Ground-state energy of a 2:1:1 mixture of vortices with Z = 3, 6 and 20 in 2 dimensions

Classical vortices of the species P, Q and R, with charges Z = 3, 6 and 20, fill a plane in the proportions 2:1:1. The pair energy is −Z_i Z_j ln r. A rigid background of charge density −1 neutralizes them, so a formula unit takes the area 32. Bound E₀, the infimum of the energy per formula unit P₂QR over all periodic arrangements, with any cell.

Bounds are rounded outwards (lower ones down, upper ones up). Gaps and other differences come from the printed bounds.

Spread each charge over a disc of radius a. That can only lower the repulsions, and the smeared system's field energy is nonnegative. Undoing the self-energy and the change in the background's attraction leaves (Z²/2)(ln a − 1/4) − πZa²/4 per particle (Onsager, Lieb and Narnhofer). With one radius for all, the best area is ΣZ²/ΣZ = 454/32, so a = 2.125 and E₀ ≥ 0.8 (bounds use the unrounded a). It's better to let each cover just the background that it neutralizes, which gives Z²(½ ln a − 3/8):
species | a | bound per particle | number
P | 0.97721 | −3.47877 | 2
Q | 1.3820 | −7.67674 | 1
R | 2.5231 | 35.10023 | 1
The sum is E₀ ≥ 20.465.

Neutral crystals can coexist as thick slabs, and their energies add. The table gives Ewald energies per particle. It has the pure crystals and the best compounds tried (overall or for this composition), whose free parameters are tuned within a range.
formula | structure type | if unmixed | change | value, at most
P | triangular | – | – | −3.473150
Q | triangular | – | – | −7.654278
R | triangular | – | – | 35.349742
PR | checkerboard | 15.938296 | −0.035 | 15.902943
PR₂ | snub square | 22.408778 | −0.023 | 22.385750
PR₂ | double rows (b/a = 3.73) | 22.408778 | −0.022 | 22.386475
Q₂R | double rows (b/a = 2.71) | 6.680395 | −0.034 | 6.646166
P₆R | triangles in triangles | 2.072977 | −0.020 | 2.052602
The lowest combination with the right composition is (1/5) PR + (1/2) Q₂R + (3/10) P₆R, with E ≤ 20.6409. Here PR is p4mm with a = 4.796, P at (0, 0), R at (1/2, 1/2). Here Q₂R is c2mm with a = 4.862 and b/a = 2.707, Q at (0, 0.286), R at (0, 0). Here P₆R is p6mm with a = 6.624, R at (0, 0), P at (0.425, 0.85). This state is 0.1759 above the better smearing bound. Overlaps account (from unrounded values) for 3.9% (P–P), 0.5% (P–R), 0.9% (Q–Q), 4.7% (Q–R) and 3.9% (R–R), and field energy for the rest.

More generally, replace each pair energy by a smooth h_ij(r) that is no larger. If the matrix of Fourier transforms ĥ_ij(k) is positive semidefinite, the sum of h over all pairs and self-pairs is a sum of squares over k, so keeping k = 0 alone gives E₀ ≥ [Σ n_i n_j ∫(h_ij − v_ij)/32 − Σ n_i h_ii(0)]/2, where n = 2, 1, 1 and v_ij is the true pair energy. A semidefinite program takes h_ij as a Gaussian-smoothed pair energy plus a polynomial in r² times a Gaussian, and interval arithmetic verifies it. Its dual is the relaxed optimum, a set of neighbour shells (uncertified, and counted only above 0.02 neighbours) that no crystal need have. The uniform discs aren't among these functions, which is why a low degree can do worse. The table has the nearest shell of the pairs with R. Gaps are relative to ΣZ² = 454, the coupling of a formula unit.
method | R around P | R around Q | R around R | lower bound | gap | seconds (per Gaussian width)
one radius | – | – | – | 0.8 | 4.4% | –
own radii | – | – | – | 20.465 | 0.039% | –
degree 3 | 1.31 at 3.51 | 1.22 at 4.07 | 24.9 at 5.80 | 18.71 | 0.43% | 1.2
degree 7 | 2.4 at 3.39 | 3.49 at 3.79 | 1.74 at 4.95 | 20.490 | 0.033% | 2.4
degree 15 | 2.31 at 3.36 | 2.07 at 3.77 | 2.48 at 4.89 | 20.5674 | 0.016% | 4.8
degree 25 | 2.28 at 3.36 | 2.27 at 3.76 | 2.36 at 4.89 | 20.5698 | 0.016% | 7.3
So 20.5698 ≤ E₀ ≤ 20.6409. For comparison, PR has 4 P around P at 4.80, 4 R around P at 3.39 and 4 R around R at 4.80; Q₂R has 2 Q around Q at 2.61, 3 R around Q at 3.72–3.76 and 2 R around R at 4.86; P₆R has 1 P around P at 1.72, 2 R around P at 3.42 and 6 R around R at 6.62.

Do the species mix? For one species with Z = 1 at density 1, the same method proves an energy ε of at least −0.6605588 per particle. By scaling, a fully separated state, whatever its crystals, has E ≥ Σ n Z²(ε + ¼ ln Z) ≥ 20.7491, and the pure crystals above give E ≤ 20.7492. The combination above is lower, so mixing saves between 0.1082 and 0.1794 per formula unit.